Ground-state bootstrap of a pair of quartic oscillators

On the whole of ℝ², with ħ = 1, H = ½(p_x² + p_y²) + V and
  V = 0.5(x⁴ + y⁴) + 2x²y².
Bound the ground energy E₀ on both sides.

Bounds, including derived ones, are rounded outwards (lower ones down, upper ones up). Widths and growth factors come from the printed numbers, and keep two significant digits.

Expanded, V = 0.5x⁴ + 2x²y² + 0.5y⁴. The ground state is invariant under y → −y, x → −x and (x, y) → (y, x). The partial derivatives of V are
  V_x = 2x³ + 4xy²
  V_y = 4x²y + 2y³
Stationarity, ⟨[H, O]⟩ = 0, gives
  O = xp_x: ⟨p_x²⟩ = 2⟨x⁴⟩ + 4⟨x²y²⟩
So E₀ = ⟨ε⟩, with ε = 1.5x⁴ + 6x²y² + 1.5y⁴.

Every state has ⟨O†O⟩ ≥ 0, and the ground state also has ⟨O†[H, O]⟩ ≥ 0, as O cannot lower its energy. For O = ∂_x + W, with a polynomial W, these are ⟨P⟩ ≥ 0 and ⟨N⟩ ≥ 0, where
  P = xV_x + W² − W_x, N = ½V_xx − 2WV_x + 0.5|∇W|², and likewise in the other variables.

From below:
  O = ∂_x + 1.3x: P₁ = 2x⁴ + 4x²y² + 1.69x² − 1.3
  O = ∂_y + 1.3y: P₂ = 4x²y² + 2y⁴ + 1.69y² − 1.3
  ε − 0.5P₁ − 0.5P₂ = 0.5x⁴ + 2x²y² + 0.5y⁴ − 0.845x² − 0.845y² + 1.3
This equals 0.93 + 1.01x²y² + vᵀGv, where the positive pivots of G's Gaussian elimination show that it is a sum of squares:
  v = (y², x², 1), G = [0.5, 0.495, −0.4225; 0.495, 0.5, −0.4225; −0.4225, −0.4225, 0.37], pivots ≈ 0.50, 0.010, 0.011
Hence E₀ ≥ 0.93.

From above:
  O = ∂_x + 2.3x: N₃ = −9.2x⁴ − 18.4x²y² + 3x² + 2y² + 2.645
  O = ∂_y + 2.3y: N₄ = −18.4x²y² − 9.2y⁴ + 2x² + 3y² + 2.645
  −ε − 0.2N₃ − 0.2N₄ = 0.34x⁴ + 1.36x²y² + 0.34y⁴ − x² − y² − 1.058
This equals −1.81 + 0.69x²y² + vᵀGv:
  v = (y², x², 1), G = [0.34, 0.335, −0.5; 0.335, 0.34, −0.5; −0.5, −0.5, 0.752], pivots ≈ 0.34, 0.0099, 0.011
Hence E₀ ≤ 1.81.

From below:
  O = ∂_x + 1.09x + 0.365x³ + 0.726xy²: P₅ = 0.133225x⁶ + 0.52998x⁴y² + 0.527076x²y⁴ + 2.7957x⁴ + 5.58268x²y² + 0.0931x² − 0.726y² − 1.09
  O = ∂_x + 1.09x + 0.367x³ + 0.723xy²: N₆ = −1.468x⁶ − 5.828x⁴y² − 5.784x²y⁴ − 3.7538995x⁴ − 6.878519x²y² + 0.2613645y⁴ + 4.20009x² + 2.78807y² + 0.59405
  O = ∂_y + 1.09y + 0.726x²y + 0.365y³: P₇ = 0.527076x⁴y² + 0.52998x²y⁴ + 0.133225y⁶ + 5.58268x²y² + 2.7957y⁴ − 0.726x² + 0.0931y² − 1.09
  O = ∂_y + 1.09y + 0.723x²y + 0.367y³: N₈ = −5.784x⁴y² − 5.828x²y⁴ − 1.468y⁶ + 0.2613645x⁴ − 6.878519x²y² − 3.7538995y⁴ + 2.78807x² + 4.20009y² + 0.59405
  ε − 0.605P₅ − 0.0551N₆ − 0.605P₇ − 0.0551N₈ = 0.000285675x⁶ + 0.00030232x⁴y² + 0.00030232x²y⁴ + 0.000285675y⁶ + 0.0010401785x⁴ + 0.0029699938x²y² + 0.0010401785y⁴ − 0.002143116x² − 0.002143116y² + 1.25343569
This equals 1.252 + Σ vᵀGv:
  v = (y², x², 1), G = [0.0016401785, 0.0011849969, −0.001271558; 0.0011849969, 0.0010401785, −0.001071558; −0.001271558, −0.001071558, 0.00143569], pivots ≈ 0.0016, 1.8×10⁻⁴, 3.2×10⁻⁴
  v = (xy², x³), G = [0.00090232, −0.00029884; −0.00029884, 0.000285675], pivots ≈ 9.0×10⁻⁴, 1.9×10⁻⁴
  v = (y³, x²y, y), G = [0.000285675, −0.0003, −0.0003; −0.0003, 0.0009, 0.0003; −0.0003, 0.0003, 0.0004], pivots ≈ 2.9×10⁻⁴, 5.8×10⁻⁴, 8.5×10⁻⁵
Hence E₀ ≥ 1.252.

Give weight 1 to x and y and weight 2 to each momentum. Both conditions, for all O up to a total weight, and stationarity, for products of two such O, form a semidefinite program in the moments. Its least and greatest ⟨H⟩ bound E₀, and its duals are checked exactly. The width between the bounds is relative to the zero-point energy, E₀ − min V ≈ 1.26.

constraints | free moments | lower | upper | width | seconds
⟨V⟩ with position moments only | 3 | 0 | none | — | 0.01
weight 2, without ⟨O†[H, O]⟩ ≥ 0 | 3 | 0.94 | none | — | 0.01
weight 2 (8 operators) | 3 | 0.94 | 1.75 | 0.64 | 0.03
weight 3 (16 operators) | 6 | 1.2579 | 1.298 | 0.032 | 0.05
weight 4 (30 operators) | 10 | 1.260893 | 1.26151 | 4.9×10⁻⁴ | 0.07
weight 5 (50 operators) | 15 | 1.26090787 | 1.26090860 | 5.8×10⁻⁷ | 0.1
weight 6 (80 operators) | 21 | 1.26090789 | 1.26090791 | 1.6×10⁻⁸ | 0.3

Trial states give E₀ ≤ 1.273 (Hartree product) and E₀ ≤ 1.26090790 (44 oscillator states a variable). The bootstrap's upper bound passes the first at weight 4.

With constraints left out at weight 4, each bound's distance from the opposite end of the best interval, [1.26090789, 1.26090790], grows by the factor in brackets:

restriction | lower | upper
no product of two momenta | 1.26078 (×8.6) | 1.26151 (×1.0)
no O above weight 2 mixes variables | 1.248 (×870) | 1.319 (×96)
⟨O†O⟩ only without momenta | 0.95 (×21000) | 1.340 (×130)
⟨O†[H, O]⟩ ≥ 0 only to weight 3, stationarity kept | 1.2579 (×200) | 1.298 (×62)
⟨O†O⟩ only to weight 3 | 1.2580 (×200) | 1.272 (×18)

The same constraints bound other means. The further columns are uncertified.

mean of | certified at weight 4 | a loose optimum at weight 2, without ⟨O†[H, O]⟩ ≥ 0 | Hartree product state
x² | [0.30278, 0.30348] | 0.40 | 0.30
x²y² | [0.08057, 0.08111] | 0 within 10⁻⁴ | 0.088
x⁴ | [0.25825, 0.25922] | 0.31 | 0.25
p_x² | [0.84059, 0.84101] | 0.63 | 0.85

The covariance of x² and y² is in [−0.01154, −0.01056], so they are anticorrelated. O = x − 0.05x³ − 0.1xy² has zero mean, ⟨O[H, O]⟩ ≤ 0.4314 and ⟨O²⟩ ≥ 0.2628, so E₁ − E₀ ≤ 1.642 (diagonalization gives 1.636). The variance of x is at least 0.302, so the dipole sum rule makes its polarizability at least 4 × 0.302² ≥ 0.364.